Random springs in a harmonic face-centred cubic lattice: the zero-point energy

Atoms of mass 1 on an infinite face-centred cubic lattice move in three dimensions. A spring along the unit vector d costs ½K(d·(x_i − x_j))², with K = 1 to first neighbours (6 springs per atom). Independently, with probability 3/4, each spring has its stiffness multiplied by 1/9.
Bound the quantum ground-state energy per atom, e, with ħ = 1.

Bounds and ranges, including those in percent, are rounded outwards (lower ends down, upper ends up). Gaps and other percentages come from the printed bounds.

Let ξ = 1 or 1/9 be the factor on a spring's stiffness, so that ξ_k = ⟨ξᵏ⟩ = 1/3, 7/27, 61/243, 547/2187. With D the force-constant matrix in mass-weighted coordinates, e = ½ tr √D per atom. This is 2.8920 to 2.8927 if every ξ = 1, and 0.9640 to 0.9643 if every ξ = 1/9. It is jointly concave in the ξ's and, as a trace norm, jointly convex in their square roots. By Jensen's inequality, the uniform crystal with ξ = 1/3 gives e ≤ 1.671, and that with ξ = 1/4 = ⟨√ξ⟩² gives e ≥ 1.446. The latter is also the energy of two pure domains, up to rounding.

At most μ₀ = 3 modes per atom can have ω > 0. The moments μ_k = tr Dᵏ per atom are sums over closed walks on the springs. Staying on one has the weight K(1/m_i + 1/m_j), and stepping to another at the same atom ±K/m times the cosine of their angle. Using one spring j times brings a factor ξ_j:
μ₁ = 12ξ₁ = 4
μ₂ = 24ξ₂ + 36ξ₁² = 92/9
μ₃ = 48ξ₃ + 216ξ₁ξ₂ + 78ξ₁³ = 2722/81
μ₄ = 96ξ₄ + 576ξ₁ξ₃ + 306ξ₂² + 1020ξ₁²ξ₂ + 111ξ₁⁴ = 90053/729

Now 2e sums ω over the modes, and μ_k sums ω²ᵏ. By Hölder's inequality, e ≤ ½√(μ₀μ₁) ≤ 1.7321 and e ≥ ½√(μ₁³/μ₂) ≥ 1.2510. Polynomials that are nonnegative for ω ≥ 0 and have no odd power beyond ω, summed over the modes, do better:
(ω − 1)²(ω − 2)²(ω² + 6ω + 11) = ω⁶ − 12ω⁴ + 75ω² − 108ω + 44 ≥ 0, so 216e ≤ 44μ₀ + 75μ₁ − 12μ₂ + μ₃, or e ≤ 1.5877.
ω(ω − 1)²(ω − 2)²(11ω³ + 66ω² + 139ω + 108) = 11ω⁸ − 114ω⁶ + 411ω⁴ − 740ω² + 432ω ≥ 0, so 864e ≥ 740μ₁ − 411μ₂ + 114μ₃ − 11μ₄, or e ≥ 1.4245.

Such polynomials with n double roots need the moments up to μ_2n, and the best roots are Gauss nodes. The moments are exact, from an expansion in the fluctuations of ξ with the listed number of terms.
n | μ_2n/μ_(2n−1) | terms | e ≥ | e ≤ | gap/upper bound | seconds from n − 1 to n
2 | 3.68 | 3567 | 1.428 | 1.573 | 9.2% | 0.007
3 | 4.12 | 77337 | 1.496 | 1.551 | 3.5% | 0.1
4 | 4.39 | 1607409 | 1.5208 | 1.5453 | 1.6% | 4
In all, 1.5208 ≤ e ≤ 1.5453.

The random mixture lies 5.1% to 6.9% above two pure domains. At other probabilities, with n = 3:
probability | μ₁ | μ₂ | e ≥ | e ≤ | excess over domains
0.1 | 164/15 | 34772/675 | 2.7276 | 2.7464 | 1.0% to 1.8%
0.25 | 28/3 | 1076/27 | 2.4808 | 2.5079 | 2.9% to 4.1%
0.5 | 20/3 | 628/27 | 2.017 | 2.064 | 4.5% to 7.1%
0.9 | 2.4 | 308/75 | 1.168 | 1.211 | 0.9% to 4.7%